Ground-state phase diagram of the Ising model on the pyrochlore lattice

The infinite pyrochlore lattice has sites (0,0,0), (1,1,0), (1,0,1), (0,1,1), repeated with periods (2,2,0), (2,0,2) and (0,2,2), with metric R² = x² + y² + z². Each site has a spin σ = ±1, and H = Σ J σᵢσⱼ + Σ Y σᵢσⱼσₖσₗ, counting each pair once, with couplings labelled by symmetry class. Y acts on every image of the regular tetrahedron (0,0,0), (1,1,0), (1,0,1), (0,1,1) (1/2 per site).

class | R² | example | pairs per site
1 | 2 | (0,0,0) to (1,1,0) | 3

Bound the ground-state energy per site, E₀, for all real J₁ and Y.

With spatial averages C = ⟨σᵢσⱼ⟩ and U = ⟨σᵢσⱼσₖσₗ⟩, the energy per site is E = 3J₁C₁ + (1/2)YU. An inequality that holds in every state of a small cluster can be averaged over all the cluster's symmetry images. That makes it a linear constraint on these moments in any configuration, periodic or not. Below, a, b, c, … are the values on a cluster's sites, in order, and brackets give the classes of their pairs.

On the regular tetrahedron a (0,0,0), b (1,1,0), c (1,0,1), d (0,1,1), add these lines, whose means follow the arrows:
  −(ab + ac + ad + bc + bd + cd) → −6C₁
  3abcd → 3U
Over 2⁴ states the least sum is −3, so L₁ = 1 − 2C₁ + U ≥ 0.
On the regular tetrahedron a (0,0,0), b (1,1,0), c (1,0,1), d (0,1,1) [all pairs in class 1; abcd in U], ⟨(1−a)(1−b)(1−c)(1−d) + (1+a)(1+b)(1+c)(1+d)⟩ = 2 + 12C₁ + 2U, so L₂ = 1 + 6C₁ + U ≥ 0.

These, with the obvious 1 − U ≥ 0, enclose a polygon with 3 vertices. As E is linear, its least value at a vertex bounds E₀ from below.

vertex | k with Lₖ = 0 | C₁ | U | E
I | 1 | 1 | 1 | (6J₁ + Y)/2
II | 1, 2 | 0 | −1 | −Y/2
III | 2 | −1/3 | 1 | (Y − 2J₁)/2

Periodic structures realize these:
I: σ = +1 everywhere.
II: σ = −1 only where x − y + z ≡ 2 mod 4 (4-site cell).
III: σ = −1 only where y ≡ 0 mod 2 (4-site cell).

As all 3 are realized, the bound is always exact. A realized vertex is a ground state wherever no adjacent vertex (in brackets) is lower:
I: 3J₁ + Y ≤ 0 (II), J₁ ≤ 0 (III).
II: 3J₁ + Y ≥ 0 (I), Y ≥ J₁ (III).
III: J₁ ≥ 0 (I), J₁ ≥ Y (II).

The last table starts from the box in which each moment has its own range, and admits the Lₖ by cluster size. It counts the region's vertices and those that a structure realizes. The searches whose results were kept took 0.02 s, with candidate clusters and inequalities already listed.

inequalities | vertices | realized | relative area
none | 4 | 1 | 3.00
up to 4 sites | 3 | 3 | 1.00